The second D level of four bosons on a centre of charge 6, by projecting the repulsion

Four identical spinless bosons of unit mass and charge −1 move around a fixed charge Z = 6. In the continuum and in atomic units, H = Σᵢ(pᵢ²/2 − 6/rᵢ) + Σᵢ<ⱼ 1/rᵢⱼ. The sector D has L = 2 and even parity, with multiplets at E₁ ≤ E₂ ≤ …. Enclose E₂.

Bounds and ranges are rounded outwards (lower ends down, upper ends up), with the blocks' levels rounded down. The shares kept and each step's gap come from the printed numbers.

Without repulsion the orbitals lie at −18/n², and D begins with 1s³3d at −56; 1s³4d at −55.125; 1s³5d at −54.72. So E₂ ≥ −55.125. As Z → ∞ the second level becomes 1s³4d. The hydrogenic Slater integrals of 1s³4d, in units of Z, are F⁰ = 5/8 for 1s²; F⁰ = 121973/1953125, G² = 32192/48828125 for 1s4d.

For a projector P on pair functions, Cauchy–Schwarz gives 1/r₁₂ ≥ P(P r₁₂ P)⁻¹P (Bazley). With a single function this replaces ⟨1/r₁₂⟩ by 1/⟨r₁₂⟩. At Z = 6 the six pairs of 1s³4d D are:
pair | number | ⟨1/r₁₂⟩ | ⟨r₁₂⟩ | share kept
1s² S | 3 | F⁰ = 3.750 | 0.3646 | 73%
1s4d D | 3 | F⁰ + G²/5 = 0.3755 | 3.510 | 76%
Summed over pairs, that keeps 9.08 of a repulsion of 12.4.

Let P cover all pairs from 1s, 3d–4d, so that a boson outside this set feels no repulsion. Lower all omitted orbitals of each l to the first of them, written for instance ≥5d (Fox). This comparison Hamiltonian splits into blocks. The inner block, with all four in the set, has 31 states, starting at −46.276 and −45.706. The others have infinitely degenerate levels. Here are the lowest few, one for each symmetry of the core, which is named by its largest component:
1s³ S + ≥5d: −45.772 − 18/25 ≥ −46.492
1s² S + ≥2p, ≥2p: −33.258 − 18/4 − 18/4 ≥ −42.258
The first undercuts −45.706, so E₂ ≥ −46.492.

Next we add hydrogenic shells or compact orbitals r^(l+j) exp(−12r), j = 0, 1, …, whose one-boson levels are also replaced by lower bounds. Compact (1,1) means one s and one p in all. At each step E₂ lies above the lesser of the two block columns, and below full CI in the same orbitals, all verified in interval arithmetic. Gaps are relative to 11.295, the best CI energy's rise above −55.125, and times leave out the integrals and the other moves.
step | added | states | inner block's second level | lowest other block | CI | gap | seconds | other moves tried, and their gaps
1 | 1s, 3d–4d | 31 | −45.706 | S + ≥5d at −46.492 | −42.252 | 38% | 0.08 | –
2 | compact (1,1) | 77 | −44.420 | S + ≥5d at −45.201 | −42.547 | 23% | 0.05 | 5d–6d: 28%
3 | 5d–6d | 454 | −44.766 | S + ≥7d at −44.849 | −43.325 | 13% | 0.1 | compact (2,2,1): 16%
4 | compact (2,2,1) | 1392 | −44.237 | S + ≥7d at −44.321 | −43.657 | 5.9% | 0.4 | 7d: 13%
5 | compact (3,3,2,1) | 4669 | −44.060 | S + ≥7d at −44.143 | −43.780 | 3.2% | 2.0 | 7d: 5.1%
6 | compact (5,4,3,2) | 13547 | −43.991 | S + ≥7d at −44.075 | −43.825 | 2.2% | 5.6 | 7d: 2.5%
7 | 7d | 17870 | −43.991 | S + ≥8d at −43.989 | −43.825 | 1.5% | 8.0 | compact (7,6,5,4,3): 1.7%
8 | compact (7,6,5,4,3) | 113663 | −43.941 | S + ≥8d at −43.939 | −43.830 | 0.98% | 56 | 8d: 1.5%; 4f: 1.5%
Step 3 moves the limiting block's ≥5d to ≥7d, worth 18(1/25 − 1/49) = 0.353, and the bound, now set by S + ≥7d, gains 0.352. Step 7 moves the limiting block's ≥7d to ≥8d, worth 18(1/49 − 1/64) = 0.0861, and the bound, now set by the inner block, gains 0.084. Thus −43.941 ≤ E₂ ≤ −43.830, from step 8.

These diagnostics are uncertified, and use unrounded values. The last CI state's repulsion of 10.2 comes mainly from the pair symmetries below. The fourth column is the share that the projection misses in each step's own CI state. The last is how far the second inner level, whichever state that then is, falls if this symmetry's repulsion is dropped.
symmetry | pairs | repulsion | missed at steps 1–8 | fall
S | 3.00 | 9.64 | 27%, 6.6%, 6.6%, 2.9%, 2.0%, 1.6%, 1.6%, 1.1% | 10.3
D | 3.00 | 0.561 | 21%, 21%, 0.53%, 0.54%, 0.51%, 0.48%, 0.48%, 0.37% | 0.841
In all 0.11 is missed, 98% of it in S pairs, against a last gap of 0.111. Traces aside, the CI state (in brackets, the inner block's) has 2.997 (2.997) s, 0.003 (0.003) p and 1.000 (1.000) d bosons, and in unscreened orbitals it includes 67% (67%) 1s³5d, 15% (14%) 1s³6d, 11% (11%) 1s³3d and 2.0% (2.7%) 1s³4d.

The D continuum starts at the lowest S level of three bosons, which a separate calculation puts in [−43.56, −43.55]. So E₂ is bound by 0.27 to 0.40. Step 8's other eigenvalues put E₁ in [−44.163, −44.049]. With the inner block's next level in place of its second, the best step gives only E₃ ≥ −43.939, which proves no gap above E₂.

Beyond first order, Δ = E₂ + (49/32)Z² − 2.06275Z lies in [−1.193, −1.081]. Projection and CI at other charges give:
Z = 4 (1s, 2p, 3d–10d + 14 compact): E₂ in [−17.452, −17.321], Δ in [−1.203, −1.072]
Z = 10 (1s, 3d–5d + 25 compact): E₂ in [−133.810, −133.571], Δ in [−1.313, −1.073]